Which solvable potential comes closest to the field of an exponential charge?

In the continuum in three dimensions, H = −½∇² + V(r) in atomic units, with V(r) = −1/r + (1/r + 0.25)e^(−0.5r). With n radial nodes, bound the levels (n = 0, ℓ = 0), (n = 1, ℓ = 0), (n = 1, ℓ = 1) and (n = 2, ℓ = 0) by pointwise comparison with solvable potentials. Errors, in brackets, are relative to the binding energy.

Bounds are rounded outwards (lower ones down, upper ones up). Errors and the gap come from the printed numbers.

Let U be V plus the centrifugal term. If U − W ≥ c everywhere, min–max puts each level above c plus W's level, and U − W ≤ c puts it below. Each c is proved in interval arithmetic, for rounded parameters. Only some of the forms tried are listed. On each side the last is the best, leaving aside any that barely improves on a simpler one. Errors are measured from the middle of the node count's interval.

For n = 0, ℓ = 0, U = −1/r + (1/r + 0.25)e^(−0.5r), and a validated node count gives −0.12998 < E < −0.12997.
- The Coulomb form, W = ½[s(s − 1)/r² − b/r], has the level ½[−b²/(2n + 2s)²]. With s = 1 and b = 0.546: W = −0.273/r and U − W ≥ −0.1148, tightest at r ≈ 3.6. Adding ½[−(0.546/2)²] ≈ −0.0373 gives E ≥ −0.153 (18%).
- The Pöschl–Teller form, W = ½[α²s(s − 1)/sinh²(αr) − α²b(b + 1) sech²(αr)], has the level ½[−α²(b − s − 2n)²] if b > s + 2n. With α = 0.18, s = 0.98 and b = 2.58: W = −0.00031752/sinh²(0.18r) − 0.14962968 sech²(0.18r) and U − W ≥ −0.09026, tightest at r ≈ 1.6 and 5.9. Adding ½[−(0.18·1.6)²] ≈ −0.04147 gives E ≥ −0.1318 (1.4%).
- From below, the search found no gain from moving s away from 1 in the Coulomb form.
- The oscillator form, W = ½[s(s − 1)/r² + b²r²], has the level ½[b(4n + 2s + 1)]. With s = 1 and b = 0.0611: W = 0.001866605r² and U − W ≤ −0.2097, tightest at r ≈ 4.9. Adding ½[0.0611·3] ≈ 0.0917 gives E ≤ −0.118 (9.2%).
- Pöschl–Teller, with α = 0.12, s = 1 and b = 5.15: W = −0.228042 sech²(0.12r) and U − W ≤ 0.00036, tightest at r ≈ 4.2 and ∞. Adding ½[−(0.12·4.15)²] ≈ −0.12400 gives E ≤ −0.1236 (4.9%).
- From above, the search found no gain from moving s away from 1 in the oscillator form.
The gap is 6.3%. This is how far the two best curves lie from U:
r | 1.2 | 2.6 | 4.6 | 7.3 | 11
probability inside r | 2% | 15% | 50% | 85% | 98%
Pöschl–Teller, below | 0.0010 | 0.0011 | 0.0007 | 0.0010 | 0.0118
Pöschl–Teller, above | 0.0158 | 0.0048 | 0.0003 | 0.0124 | 0.0332

For n = 1, ℓ = 0, U = −1/r + (1/r + 0.25)e^(−0.5r), and a validated node count gives −0.06192 < E < −0.06191.
- Coulomb, with s = 1 and b = 1.25: W = −0.625/r and U − W ≥ −0.04204, tightest at r ≈ 6.5. Adding ½[−(1.25/4)²] ≈ −0.04883 gives E ≥ −0.0909 (47%).
- Pöschl–Teller, with α = 0.13, s = 0.95 and b = 4.1: W = −0.000401375/sinh²(0.13r) − 0.1766895 sech²(0.13r) and U − W ≥ −0.05391, tightest at r ≈ 1.7 and 13. Adding ½[−(0.13·1.15)²] ≈ −0.01118 gives E ≥ −0.0651 (5.1%).
- Pöschl–Teller, with α = 0.072, s = 1 and b = 7.32: W = −0.1578590208 sech²(0.072r) and U − W ≤ 0.00015, tightest at r ≈ 10 and ∞. Adding ½[−(0.072·4.32)²] ≈ −0.04837 gives E ≤ −0.0482 (22%).
- Kratzer, with s = 2.39 and b = 2.32: W = 1.66105/r² − 1.16/r and U − W ≤ 0.00387, tightest at r ≈ 3.9 and 21. Adding ½[−(2.32/6.78)²] ≈ −0.05854 gives E ≤ −0.0546 (12%).
- The trigonometric Rosen–Morse form, W = ½[s(s − 1)α²/sin²(αr) − bα cot(αr)], has the level ½[−b²/(2n + 2s)² + α²(n + s)²] inside a wall at π/α. With α = 0.073, s = 1.83 and b = 1.48: W = 0.00404710905/sin²(0.073r) − 0.05402 cot(0.073r) and U − W ≤ −0.04366, tightest at r ≈ 2.4 and 14. Adding ½[0.20659² − (1.48/5.66)²] ≈ −0.01285 gives E ≤ −0.0565 (8.7%).

For n = 1, ℓ = 1, U = −1/r + (1/r + 0.25)e^(−0.5r) + 1/r², and a validated node count gives −0.042218 < E < −0.042217.
- Coulomb, with s = 2 and b = 1.77: W = 1/r² − 0.885/r and U − W ≥ −0.00916, tightest at r ≈ 10. Adding ½[−(1.77/6)²] ≈ −0.04351 gives E ≥ −0.0527 (25%).
- Pöschl–Teller, with α = 0.097, s = 1.71 and b = 4.93: W = 0.00571173345/sinh²(0.097r) − 0.13753558705 sech²(0.097r) and U − W ≥ −0.0374, tightest at r ≈ 4.1 and 18. Adding ½[−(0.097·1.22)²] ≈ −0.007002 gives E ≥ −0.0445 (5.4%).
- Oscillator, with s = 2 and b = 0.011: W = 1/r² + 0.0000605r² and U − W ≤ −0.07417, tightest at r ≈ 20. Adding ½[0.011·9] ≈ 0.04950 gives E ≤ −0.0246 (42%).
- Pöschl–Teller, with α = 0.051, s = 2 and b = 8.81: W = 0.002601/sinh²(0.051r) − 0.11239714305 sech²(0.051r) and U − W ≤ 0.00007, tightest at r ≈ 15 and ∞. Adding ½[−(0.051·4.81)²] ≈ −0.03009 gives E ≤ −0.0300 (29%).
- Kratzer, with s = 2.89 and b = 2.36: W = 2.73105/r² − 1.18/r and U − W ≤ 0.004702, tightest at r ≈ 19. Adding ½[−(2.36/7.78)²] ≈ −0.046008 gives E ≤ −0.04130 (2.2%).

For n = 2, ℓ = 0, U = −1/r + (1/r + 0.25)e^(−0.5r), and a validated node count gives −0.03447 < E < −0.03446.
- Coulomb, with s = 1 and b = 1.77: W = −0.885/r and U − W ≥ −0.00916, tightest at r ≈ 10. Adding ½[−(1.77/6)²] ≈ −0.04351 gives E ≥ −0.0527 (53%).
- Pöschl–Teller, with α = 0.096, s = 0.87 and b = 5.8: W = −0.0005211648/sinh²(0.096r) − 0.18173952 sech²(0.096r) and U − W ≥ −0.03513, tightest at r ≈ 2.0 and 21. Adding ½[−(0.096·0.93)²] ≈ −0.00399 gives E ≥ −0.0392 (14%).
- Oscillator, with s = 1 and b = 0.00608: W = 0.0000184832r² and U − W ≤ −0.04996, tightest at r ≈ 30. Adding ½[0.00608·11] ≈ 0.03344 gives E ≤ −0.0165 (52%).
- Pöschl–Teller, with α = 0.037, s = 1 and b = 10.5: W = −0.082653375 sech²(0.037r) and U − W ≤ 0.00002, tightest at r ≈ 21 and ∞. Adding ½[−(0.037·5.5)²] ≈ −0.02071 gives E ≤ −0.0206 (40%).
- Kratzer, with s = 2.3 and b = 2.21: W = 1.495/r² − 1.105/r and U − W ≤ 0.00185, tightest at r ≈ 28. Adding ½[−(2.21/8.6)²] ≈ −0.03302 gives E ≤ −0.0311 (9.8%).

By these comparisons, the step from (n = 1, ℓ = 1) up to (n = 2, ℓ = 0) is between 0.002 and 0.014, which proves their order.